A sum of squares for a multi-spin Ising model in a transverse field on a cube

Each site has a spin ½ with Pauli matrices X, Y, Z, and a string is a product of these. Enclose the lowest eigenvalue E₀ of
  (a) H = −3Z₁Z₂Z₃Z₄ − 3Z₁Z₂Z₅Z₆ − 3Z₁Z₄Z₅Z₈ − 3Z₂Z₃Z₆Z₇ − 3Z₃Z₄Z₇Z₈ − 3Z₅Z₆Z₇Z₈ − 4X₁ − 4X₂ − 4X₃ − 4X₄ − 4X₅ − 4X₆ − 4X₇ − 4X₈
  (b) H = Z₁Z₂Z₃Z₄ + Z₁Z₂Z₅Z₆ + Z₁Z₄Z₅Z₈ + Z₂Z₃Z₆Z₇ + Z₃Z₄Z₇Z₈ + Z₅Z₆Z₇Z₈ − X₁ − X₂ − X₃ − X₄ − X₅ − X₆ − X₇ − X₈

Bounds are rounded outwards (lower ones down, upper ones up). Percentages come from the rounded numbers as printed.

(a) Giving each term its own lowest eigenvalue, E₀ ≥ −50. The aim is to write the energy as a constant plus squares A†A, whose means cannot be negative. H is unchanged by the site permutations (1 2 3 7 8 5)(4 6), (1 3)(5 7) and (1 6)(4 7). Average the ground state over the group that these generate, and write ≃ between operators that then have equal means. Then H ≃ −18Z₁Z₂Z₃Z₄ − 32X₁. In A†A, two strings with real coefficients leave a cross term only if they commute, and a relative factor i reverses that. Take
  A₁ = 7 − 3Z₃Z₄Z₇Z₈ − 6X₄ − iZ₁Z₂Z₃Y₄ + iY₁Z₂Z₅Z₆ + iZ₂Y₃Z₆Z₇ − iZ₁Z₄Y₅Z₈ + iZ₃Z₄Y₇Z₈
    A₁†A₁ = 99 − 42Z₃Z₄Z₇Z₈ − 84X₄ + 6Z₁Z₂X₄Z₇Z₈ − 6Z₂X₃Z₄Z₆Z₈ − 6X₇ − 12Z₁Z₂Z₃Z₄ + 12Z₁Y₄Y₅Z₈ − 12Z₃Y₄Y₇Z₈ + 2Y₁Y₃Z₅Z₇ − 2X₁Z₂Z₄X₅Z₆Z₈ + 2Y₁Z₂Z₃Z₄Z₅Z₆Y₇Z₈ − 2Z₁Z₂Y₃Z₄Y₅Z₆Z₇Z₈ + 2Z₂X₃Z₄Z₆X₇Z₈ − 2Z₁Z₃Y₅Y₇ ≃ 99 − 54Z₁Z₂Z₃Z₄ − 90X₁
Let W = A₁†A₁, and compare it with the energy term by term:
operator | coefficient in W | in 3H
Z₁Z₂Z₃Z₄ | −54 | −54
X₁ | −90 | −96
1 | 99 | 0
So 3H ≃ W − 99 − 6X₁. As ⟨W⟩ ≥ 0 and no string's mean exceeds 1 in size, E₀ ≥ (−99 − 6)/3 = −35.

For an upper bound, take the state with X₁ = X₂ = X₃ = X₄ = X₅ = X₆ = X₇ = X₈ = 1. Only products of the fixed strings have nonzero means, so ⟨Z₁Z₂Z₃Z₄⟩ = ⟨Z₁Z₂Z₅Z₆⟩ = ⟨Z₁Z₄Z₅Z₈⟩ = ⟨Z₂Z₃Z₆Z₇⟩ = ⟨Z₃Z₄Z₇Z₈⟩ = ⟨Z₅Z₆Z₇Z₈⟩ = 0. This gives ⟨H⟩ = −4 − 4 − 4 − 4 − 4 − 4 − 4 − 4 = −32.

Hence −35 ≤ E₀ ≤ −32, a gap of 9.4% of the trial energy's depth below the spectrum's mean (at 0). Numerically (uncertified) E₀ ≈ −33.9018, so the upper bound has 63% of the slack.

(b) Term by term, E₀ ≥ −14. Average as before. Then H ≃ 6Z₁Z₂Z₃Z₄ − 8X₁. Take
  A₁ = 9 + 2Z₁Z₂Z₅Z₆ − 2Z₁Z₄Z₅Z₈ + 3Z₂Z₃Z₆Z₇ + 3Z₃Z₄Z₇Z₈ + X₁ − 3X₃ − 6X₆ + iZ₃Y₄Z₇Z₈ + iZ₅Y₆Z₇Z₈ − 3iZ₃Z₄Y₇Z₈ + iZ₅Z₆Y₇Z₈
    A₁†A₁ = 165 + 36Z₁Z₂Z₅Z₆ − 36Z₁Z₄Z₅Z₈ + 54Z₂Z₃Z₆Z₇ + 54Z₃Z₄Z₇Z₈ + 18X₁ − 54X₃ − 108X₆ + 10Z₂Z₄Z₆Z₈ − 12Z₁Z₂X₃Z₅Z₆ + 4Z₁Z₂X₆Z₇Z₈ + 12Z₁X₃Z₄Z₅Z₈ + 24Z₁Z₄Z₅X₆Z₈ − 4Z₁Z₃X₄Z₅Z₇ + 6X₁Z₂Z₃Z₆Z₇ + 6Z₂Z₃Z₅X₆Z₈ − 18Z₂Z₄Z₆X₇Z₈ + 6Z₂Z₃Z₅X₇Z₈ + 6X₁Z₃Z₄Z₇Z₈ − 36Z₃Z₄X₆Z₇Z₈ + 6X₄ − 18X₇ + 6Z₃Z₄Z₅Z₆X₇ − 6X₁X₃ − 12X₁X₆ + 36X₃X₆ − 6Y₃Y₄Z₇Z₈ + 18Y₃Z₄Y₇Z₈ + 12Z₅Z₆Z₇Z₈ − 12Z₅Y₆Y₇Z₈ + 2Z₃Y₄Z₅Y₆ − 6X₄X₇ + 2X₆X₇ − 6Z₃Z₄Z₅Z₆ ≃ 165 + 120Z₁Z₂Z₃Z₄ − 156X₁ + 4Z₁Z₂Z₇Z₈ + 12X₁X₃ + 2Y₁Z₂Y₇Z₈ + 2X₁X₂
Let W = A₁†A₁:
operator | in W | in 20H
Z₁Z₂Z₃Z₄ | 120 | 120
X₁ | −156 | −160
Z₁Z₂Z₇Z₈ | 4 | 0
X₁X₃ | 12 | 0
Y₁Z₂Y₇Z₈ | 2 | 0
X₁X₂ | 2 | 0
1 | 165 | 0
So 20H ≃ W − 165 − 4X₁ − 4Z₁Z₂Z₇Z₈ − 12X₁X₃ − 2Y₁Z₂Y₇Z₈ − 2X₁X₂. Thus E₀ ≥ (−165 − 4 − 4 − 12 − 2 − 2)/20 = −9.45.

For an upper bound, start from the state with X₁ = X₂ = X₃ = X₄ = X₅ = X₆ = X₇ = X₈ = 1. With c = cos θ and s = sin θ, U = exp(iθG/2) has U†PU = cP + i·sPG if P anticommutes with G. Apply U in turn for
  G = Z₁Z₂Y₅Z₆, c₁ = 24/25, s₁ = −7/25
  G = Z₂Z₃Z₆Y₇, c₂ = 24/25, s₂ = −7/25
  G = Z₃Y₄Z₇Z₈, c₃ = 24/25, s₃ = −7/25
  G = Z₁Z₄Y₅Z₈, c₄ = 24/25, s₄ = −7/25
Only products of the fixed strings have nonzero means in the starting state, so ⟨Z₁Z₂Z₃Z₄⟩ = ⟨Z₅Z₆Z₇Z₈⟩ = 0, ⟨Z₁Z₂Z₅Z₆⟩ = s₁c₄ + c₁s₂s₃s₄ = −113232/390625, ⟨Z₁Z₄Z₅Z₈⟩ = s₁s₂s₃c₄ + c₁s₄ = −113232/390625, ⟨Z₂Z₃Z₆Z₇⟩ = s₂ = −7/25, ⟨Z₃Z₄Z₇Z₈⟩ = s₃ = −7/25, ⟨X₁⟩ = ⟨X₅⟩ = c₁c₄ − s₁s₂s₃s₄ = 357599/390625, ⟨X₂⟩ = ⟨X₆⟩ = c₁c₂ = 576/625, ⟨X₃⟩ = ⟨X₇⟩ = c₂c₃ = 576/625, ⟨X₄⟩ = ⟨X₈⟩ = c₃c₄ = 576/625. This gives ⟨H⟩ = −113232/390625 − 113232/390625 − 7/25 − 7/25 − 357599/390625 − 576/625 − 576/625 − 576/625 − 357599/390625 − 576/625 − 576/625 − 576/625 ≤ −8.5002.

Hence −9.45 ≤ E₀ ≤ −8.5002, a gap of 11% of the trial energy's depth below the spectrum's mean (at 0). Numerically E₀ ≈ −8.9282, so the lower bound has 55% of the slack.